A sum of squares for a compass model in a field on a star with six arms

Each site has a spin ½ with Pauli matrices X, Y, Z, and a string is a product of these. Enclose the lowest eigenvalue E₀ of
  (a) H = 4X₁X₂ + 4Z₁Z₃ + 4X₁X₄ + 4Y₁Y₅ + 4Z₁Z₆ + 4Y₁Y₇ − X₁ − 2X₂ − 2X₃ − 2X₄ − 2X₅ − 2X₆ − 2X₇
  (b) H = −Z₁Z₂ − X₁X₃ − Y₁Y₄ − Y₁Y₅ − Z₁Z₆ − X₁X₇ − 2X₁ − X₂ − X₃ − X₄ − X₅ − X₆ − X₇

Bounds are rounded outwards (lower ones down, upper ones up). Unless stated otherwise, percentages come from the rounded numbers as printed.

(a) Giving each term its own lowest eigenvalue, E₀ ≥ −37. The aim is to write the energy as a constant plus squares A†A, whose means cannot be negative. H is unchanged by the site permutations (2 4), (3 6) and (5 7). Average the ground state over the group that these generate, and write ≃ between operators that then have equal means. Then H ≃ 8X₁X₂ + 8Z₁Z₃ + 8Y₁Y₅ − X₁ − 4X₂ − 4X₃ − 4X₅. In A†A, two strings with real coefficients leave a cross term only if they commute, and a relative factor i reverses that. Take
  A₁ = 12 + 3Z₁Z₃ − 10X₃ − 3Z₃Z₆
    A₁² = 262 + 72Z₁Z₃ − 240X₃ − 72Z₃Z₆ − 18Z₁Z₆ ≃ 262 + 54Z₁Z₃ − 240X₃ − 72Z₃Z₆
  A₂ = 6 + 3Y₁Y₇ − 5X₇ − Y₅Y₇
    A₂² = 71 + 36Y₁Y₇ − 60X₇ − 12Y₅Y₇ − 6Y₁Y₅ ≃ 71 + 30Y₁Y₅ − 60X₅ − 12Y₅Y₇
  A₃ = 2 + 10Y₁Y₇ + iZ₁Y₇ − 4iZ₁X₂Y₇ + 3iX₁Z₃Y₇ − 4iZ₁X₄Y₇ + 4iX₁Z₆Y₇ + 4Y₅Y₇
    A₃†A₃ = 178 + 40Y₁Y₇ + 16Y₅Y₇ − 20X₁ + 80X₁X₂ + 60Z₁Z₃ + 80X₁X₄ + 80Z₁Z₆ + 80Y₁Y₅ − 8X₂ − 8X₄ + 32X₂X₄ + 24Z₃Z₆ ≃ 178 + 120Y₁Y₅ + 16Y₅Y₇ − 20X₁ + 160X₁X₂ + 140Z₁Z₃ − 16X₂ + 32X₂X₄ + 24Z₃Z₆
Let W = A₁² + 4A₂² + 3A₃†A₃, and compare it with the energy term by term:
operator | coefficient in W | in 60H
X₁X₂ | 3·160 = 480 | 480
Z₁Z₃ | 54 + 3·140 = 474 | 480
Y₁Y₅ | 4·30 + 3·120 = 480 | 480
X₁ | 3·(−20) = −60 | −60
X₂ | 3·(−16) = −48 | −240
X₃ | −240 | −240
X₅ | 4·(−60) = −240 | −240
Z₃Z₆ | −72 + 3·24 = 0 | 0
Y₅Y₇ | 4·(−12) + 3·16 = 0 | 0
X₂X₄ | 3·32 = 96 | 0
1 | 262 + 4·71 + 3·178 = 1080 | 0
So 60H ≃ W − 1080 + 6Z₁Z₃ − 192X₂ − 96X₂X₄. As ⟨W⟩ ≥ 0 and no string's mean exceeds 1 in size, E₀ ≥ (−1080 − 6 − 192 − 96)/60 = −229/10 = −22.9.

For an upper bound, start from the state with X₁ = −1, X₂ = X₃ = X₄ = X₅ = X₆ = X₇ = 1. With c = cos θ and s = sin θ, U = exp(iθG/2) has U†PU = cP + i·sPG if P anticommutes with G. Apply U in turn for
  G = Z₁Y₆, c₁ = 12/13, s₁ = −5/13
  G = Z₁Y₃, c₂ = 12/13, s₂ = −5/13
  G = Z₁X₄Y₇, c₃ = 12/13, s₃ = −5/13
  G = Y₁Z₅, c₄ = 12/13, s₄ = 5/13
Only products of the fixed strings have nonzero means in the starting state, so ⟨X₁X₂⟩ = ⟨X₁X₄⟩ = ⟨X₁⟩ = −c₁c₂c₃c₄ = −20736/28561, ⟨Z₁Z₃⟩ = s₂c₄ = −60/169, ⟨Y₁Y₅⟩ = −s₄ = −5/13, ⟨Z₁Z₆⟩ = s₁c₄ = −60/169, ⟨Y₁Y₇⟩ = c₁c₂s₃ = −720/2197, ⟨X₂⟩ = ⟨X₄⟩ = 1, ⟨X₃⟩ = c₂ = 12/13, ⟨X₅⟩ = c₄ = 12/13, ⟨X₆⟩ = c₁ = 12/13, ⟨X₇⟩ = c₃ = 12/13. This gives ⟨H⟩ = 4·(−20736/28561) + 4·(−60/169) + 4·(−20736/28561) + 4·(−5/13) + 4·(−60/169) + 4·(−720/2197) + 20736/28561 − 2 − 2·(12/13) − 2 − 2·(12/13) − 2·(12/13) − 2·(12/13) ≤ −22.1563.

Hence −22.9 ≤ E₀ ≤ −22.1563, a gap of 3.4% of the trial energy's depth below the spectrum's mean (at 0). Numerically (uncertified) E₀ ≈ −22.4846, so the lower bound has 56% of the slack. Of the unrounded lower bound's slack in the ground state, in shares rounded to add up, the squares in turn hold 12%, 26%, 48%, and the leftover terms 14%.

(b) Term by term, E₀ ≥ −14. H is unchanged by the site permutations (2 6), (3 7) and (4 5). Average the ground state over the group that these generate, and write ≃ between operators that then have equal means. Then H ≃ −2Z₁Z₂ − 2X₁X₃ − 2Y₁Y₄ − 2X₁ − 2X₂ − 2X₃ − 2X₄. Take
  A₁ = 11 − Y₁Y₅ − 10X₅ − Y₄Y₅
    A₁² = 223 − 22Y₁Y₅ − 220X₅ − 22Y₄Y₅ + 2Y₁Y₄ ≃ 223 − 20Y₁Y₄ − 220X₄ − 22Y₄Y₅
  A₂ = 5 − Z₁Z₂ − 2X₁X₃ − Y₁Y₄ − Y₁Y₅ − Z₁Z₆ − 2X₁
    A₂² = 37 − 10Z₁Z₂ − 20X₁X₃ − 10Y₁Y₄ − 10Y₁Y₅ − 10Z₁Z₆ − 20X₁ + 2Z₂Z₆ + 8X₃ + 2Y₄Y₅ ≃ 37 − 20Z₁Z₂ − 20X₁X₃ − 20Y₁Y₄ − 20X₁ + 2Z₂Z₆ + 8X₃ + 2Y₄Y₅
  A₃ = 11 − Z₁Z₂ − 10X₂ − Z₂Z₆
    A₃² = 223 − 22Z₁Z₂ − 220X₂ − 22Z₂Z₆ + 2Z₁Z₆ ≃ 223 − 20Z₁Z₂ − 220X₂ − 22Z₂Z₆
Let W = A₁² + 11A₂² + A₃²:
operator | in W | in 120H
Z₁Z₂ | 11·(−20) − 20 = −240 | −240
X₁X₃ | 11·(−20) = −220 | −240
Y₁Y₄ | −20 + 11·(−20) = −240 | −240
X₁ | 11·(−20) = −220 | −240
X₂ | −220 | −240
X₃ | 11·8 = 88 | −240
X₄ | −220 | −240
Y₄Y₅ | −22 + 11·2 = 0 | 0
Z₂Z₆ | 11·2 − 22 = 0 | 0
1 | 223 + 11·37 + 223 = 853 | 0
So 120H ≃ W − 853 − 20X₁X₃ − 20X₁ − 20X₂ − 328X₃ − 20X₄. Thus E₀ ≥ (−853 − 20 − 20 − 20 − 328 − 20)/120 = −1261/120 ≥ −10.5084.

For an upper bound, start from the state with X₁ = X₂ = X₃ = X₄ = X₅ = X₆ = X₇ = 1. Apply U in turn for
  G = Z₁Y₆, c₁ = 40/41, s₁ = 9/41
  G = Z₁Y₂, c₂ = 40/41, s₂ = 9/41
  G = Z₁Y₅, c₃ = 40/41, s₃ = −9/41
  G = Y₁Z₄, c₄ = 40/41, s₄ = −9/41
Then ⟨Z₁Z₂⟩ = s₂c₄ = 360/1681, ⟨X₁X₃⟩ = ⟨X₁X₇⟩ = ⟨X₁⟩ = c₁c₂c₃c₄ = 2560000/2825761, ⟨Y₁Y₄⟩ = −s₄ = 9/41, ⟨Y₁Y₅⟩ = −c₁c₂s₃ = 14400/68921, ⟨Z₁Z₆⟩ = s₁c₄ = 360/1681, ⟨X₂⟩ = c₂ = 40/41, ⟨X₃⟩ = ⟨X₇⟩ = 1, ⟨X₄⟩ = c₄ = 40/41, ⟨X₅⟩ = c₃ = 40/41, ⟨X₆⟩ = c₁ = 40/41. This gives ⟨H⟩ = −360/1681 − 2560000/2825761 − 9/41 − 14400/68921 − 360/1681 − 2560000/2825761 − 2·(2560000/2825761) − 40/41 − 1 − 40/41 − 40/41 − 40/41 − 1 ≤ −10.3830.

Hence −10.5084 ≤ E₀ ≤ −10.3830, a gap of 1.2% of the trial energy's depth below the spectrum's mean (at 0). Numerically E₀ ≈ −10.4027, so the lower bound has 84% of the slack. The squares hold 14%, 41%, 13%, and the leftover terms 32%.